Certified correlations of the spin-½ Heisenberg chain with a Dzyaloshinskii–Moriya term and off-diagonal exchange

Each site n ∈ ℤ has a spin Sₙ of length ½ (ħ = 1), and

H = Σₙ [Sₙ·Sₙ₊₁ + 0.25 (SᶻₙSˣₙ₊₁ − SˣₙSᶻₙ₊₁) + SᶻₙSˣₙ₊₁ + SˣₙSᶻₙ₊₁].

Bound the mean of O = SˣₙSˣₙ₊₁, averaged over n, in every ground state, and then other correlations.

Bounds, including those on probabilities, are rounded outwards (lower ones down, upper ones up). Widths and probabilities come from the printed bounds.

The spectrum of O runs from −0.25 to 0.25. A matrix-product state of bond dimension χ = 32 has energy at most U = −0.5317 per site. A ground state of H is a trial state for H + tΣₙO, so if that operator's energy is at least L(t), then t⟨O⟩ ≥ L(t) − U.

For t = 2, that operator is the sum of the translates of

K = 0.38 S₁·S₂ + 0.62 S₂·S₃ + 0.125 (Sᶻ₁Sˣ₂ − Sˣ₁Sᶻ₂) + 0.125 (Sᶻ₂Sˣ₃ − Sˣ₂Sᶻ₃) + 0.28 (Sᶻ₁Sˣ₂ + Sˣ₁Sᶻ₂) + 0.72 (Sᶻ₂Sˣ₃ + Sˣ₂Sᶻ₃) + 1.44 Sˣ₁Sˣ₂ + 0.56 Sˣ₂Sˣ₃.

The lowest of the 8 levels of K is −0.9377. So ⟨O⟩ ≥ (−0.938 + 0.5317)/2 ≥ −0.204.

For t = −1, take

K = 0.4 S₁·S₂ + 0.6 S₂·S₃ + 0.125 (Sᶻ₁Sˣ₂ − Sˣ₁Sᶻ₂) + 0.125 (Sᶻ₂Sˣ₃ − Sˣ₂Sᶻ₃) + 0.65 (Sᶻ₁Sˣ₂ + Sˣ₁Sᶻ₂) + 0.35 (Sᶻ₂Sˣ₃ + Sˣ₂Sᶻ₃) − 0.15 Sˣ₁Sˣ₂ − 0.85 Sˣ₂Sˣ₃.

The lowest of the 8 levels of K is −0.4192. So ⟨O⟩ ≤ (−0.420 + 0.5317)/(−1) ≤ −0.111.

Averaged over translations, any state's density matrix on S₁…S₆ has equal marginals on its first and last five spins. Minimizing the energy over all such matrices, at round values of t picked with hindsight from the optimization below, gives:

t | L(t) | ⟨O⟩
−1 | −0.413 | ≤ −0.118
−0.5 | −0.469 | ≤ −0.125
−0.2 | −0.5093 | ≤ −0.112
0.2 | −0.5699 | ≥ −0.191
0.5 | −0.620 | ≥ −0.177
1 | −0.710 | ≥ −0.179

With t optimized for each side, and shown rounded, the interval closes as follows. Each row rests on separate certificates, which are not printed. At infinite t, H drops out, which leaves a bound on O alone, such as an end of its spectrum. Widths are fractions of the operator's spectral range.

cluster | L(0) | best t (lower, upper) | ⟨O⟩ | width | time
S₁S₂ | −0.766 | ∞, −1.66 | −0.25 to −0.078 | 34% | 0.02 s
S₁S₂S₃ | −0.560 | 1.5, −1.0 | −0.203 to −0.112 | 18% | 0.02 s
S₁…S₄ | −0.560 | 1.5, −1.0 | −0.203 to −0.112 | 18% | 0.03 s
S₁…S₅ | −0.5388 | 0.62, −0.52 | −0.176 to −0.126 | 10% | 0.05 s
S₁…S₆ | −0.5388 | 0.62, −0.52 | −0.176 to −0.126 | 10% | 0.3 s

Without any U, S₁…S₆ allows −0.25 to 0.25; with U = −0.49999 (χ = 1), −0.204 to −0.088.

The same method bounds other means. The last two columns, from the density matrix that gives L(0) and from the trial state, are uncertified.

operator | spectral range | proved on S₁…S₆ | width | at L(0) | trial state
Sₙ·Sₙ₊₁ | 1 | −0.429 to −0.334 | 9.5% | −0.387 | −0.359
SᶻₙSˣₙ₊₁ − SˣₙSᶻₙ₊₁ | 1 | −0.023 to 0.009 | 3.2% | −0.0003 | −0.0001
SᶻₙSˣₙ₊₁ + SˣₙSᶻₙ₊₁ | 1 | −0.198 to −0.103 | 9.5% | −0.152 | −0.173
SˣₙSˣₙ₊₁ | 0.5 | −0.176 to −0.126 | 10% | −0.152 | −0.147
SᶻₙSᶻₙ₊₁ | 0.5 | −0.176 to −0.126 | 10% | −0.152 | −0.147
SʸₙSʸₙ₊₁ | 0.5 | −0.121 to −0.046 | 15% | −0.083 | −0.065
SˣₙSˣₙ₊₂ | 0.5 | 0.065 to 0.140 | 15% | 0.104 | 0.109
SᶻₙSᶻₙ₊₂ | 0.5 | 0.065 to 0.140 | 15% | 0.104 | 0.109
SʸₙSʸₙ₊₂ | 0.5 | −0.005 to 0.066 | 14% | 0.028 | 0.017

These averages over n have consequences. The spins Sₙ and Sₙ₊₁ are entangled for at least some n, as −0.334 < −0.25, the limit for separable states, and form a singlet with mean probability 58.4 to 67.9%. The signs of ⟨SᶻₙSˣₙ₊₁ − SˣₙSᶻₙ₊₁⟩ and ⟨SʸₙSʸₙ₊₂⟩ stay open.